Bounds on the spread of a 9σ hole in HCaCl

HCaCl is linear, in the order H–Ca–Cl along z. It has Ca–H = 2.03 Å and Ca–Cl = 2.47 Å. Ĥ is the Coulomb Hamiltonian of 10 electrons (28 more are frozen) in 8 orbitals: 9σ² 10σ² 4π⁴ 11σ² of Hartree–Fock (RHF) in cc-pVDZ, and the span of their 3 most occupied MP2 natural virtuals. Its rounded integrals define a finite-basis problem, not the continuum one. Energies are in eV, with totals counted from E(RHF) = −1136.917 Eh. The Fock levels are 9σ −27.39 (90% on Cl), 10σ −12.09 (92% on Cl), 4π −11.33 (98% on Cl), 11σ −9.33 (63% on H), 12σ 17.14 and 5π 18.29. Percentages are uncertified weights of orbitals on atoms and, below, of vectors in excitations i → a of the RHF determinant (only the largest are listed).

ψ is the lowest of 328 ¹A₁ states (in C₂v). An electron is suddenly removed from 9σ. Bound the probability F(t) that the ion is left less than t above ψ, from k Lanczos steps on the normalized hole state. Their diagonal and off-diagonal elements a_k and b_k are fixed by its first 2k energy moments (ψ comes from an untimed, verified diagonalization). Bounds are rounded outwards. Widths are taken from the printed bounds; other table entries, intermediate steps and diagnostics use unrounded values.

The 9σ spin orbital has occupation 0.9991, and its hole spreads over 616 ²A₁ states with mean a₁ = 27.489, against Koopmans' 27.39. The variance, b₁² = 5.930², is 43% 9σ 4π → 5π, 25% 10σ 4π → 5π and 12% 9σ 10σ → 12σ. By Cantelli, F(19) ≤ 5.930²/(5.930² + 8.489²) < 0.329 and F(43) ≥ 15.511²/(5.930² + 15.511²) ≈ 0.872.

With a₂ = 46.881 and b₂ = 13.791, the orthonormal polynomials at t = 31 are p₁ = 3.511/5.930 = 0.5921 and p₂ = (−15.881×0.5921 − 5.930)/13.791 = −1.1118. So a line at 31 can hold at most 1/(1 + 0.5921² + 1.1118²) ≈ 0.387. It does so when the Lanczos matrix is extended to 3×3 with the diagonal element 31 − 13.791×0.5921/(−1.1118) ≈ 38.3, which gives the rounded weights 0.5886 at 23.9, 0.3866 at 31 and 0.0248 at 57.8. By the Chebyshev–Markov–Stieltjes inequalities, its weight below t, without and with that line, encloses the true one: F(31) is in [0.588, 0.976]. No gap is needed.

The chain goes on with (a, b) = (50.7, 19.3), (64.8, 29.5), …, and 32 steps take 12 ms. The table bounds F(t), and its last row the most that any cell of a fine partition of the energy axis can hold:
t | k = 1 | k = 2 | k = 4 | k = 8 | k = 16 | k = 32
19 | [0, 0.329] | [0, 0.110] | [0, 0.037] | [0.001, 0.008] | [0.001, 0.002] | [0.001, 0.002]
23 | [0, 0.636] | [0, 0.426] | [0, 0.326] | [0.001, 0.081] | [0.001, 0.005] | [0.001, 0.002]
25 | [0, 0.851] | [0, 0.812] | [0, 0.801] | [0.001, 0.789] | [0.013, 0.783] | [0.725, 0.757]
27 | [0, 0.994] | [0.054, 0.961] | [0.215, 0.916] | [0.617, 0.827] | [0.765, 0.787] | [0.779, 0.784]
29 | [0.060, 1] | [0.361, 0.971] | [0.491, 0.947] | [0.729, 0.846] | [0.774, 0.796] | [0.783, 0.785]
31 | [0.259, 1] | [0.588, 0.976] | [0.641, 0.965] | [0.760, 0.882] | [0.776, 0.829] | [0.783, 0.786]
35 | [0.615, 1] | [0.780, 0.984] | [0.796, 0.980] | [0.812, 0.976] | [0.851, 0.968] | [0.902, 0.951]
43 | [0.872, 1] | [0.889, 0.999] | [0.921, 0.991] | [0.958, 0.981] | [0.967, 0.978] | [0.973, 0.975]
any one line | ≤ 1 | ≤ 0.95 | ≤ 0.85 | ≤ 0.81 | ≤ 0.78 | ≤ 0.76

Diagonalization (uncertified) finds the main lines 0.75 at 24.95 (75% 9σ hole), 0.025 at 26.11 (45% 4π 11σ → 5π), 0.10 at 32.93 (50% 10σ 4π → 5π) and 0.049 at 34.86 (61% 4π² → 12σ). The widest interval left, at t = 35, is 0.14 eV from the line at 34.86. By k = 32, at least 24% of the 9σ hole is provably outside its strongest line.

For each hole, the same bounds on F at a window's two ends bound the weight in it:
hole | occupation | a₁ | b₁ | k | heaviest Ritz line | window | weight in it
9σ | 0.999 | 27.49 | 5.93 | 32 | 0.754 at 24.95 | 23 to 27 | [0.777, 0.782]
10σ | 0.993 | 12.43 | 5.28 | 32 | 0.963 at 11.50 | 9 to 13 | [0.964, 0.965]
4π | 0.995 | 11.63 | 4.51 | 32 | 0.976 at 10.95 | 9 to 13 | [0.976, 0.977]
11σ | 0.999 | 9.34 | 2.55 | 32 | 0.990 at 9.11 | 7 to 11 | [0.989, 0.990]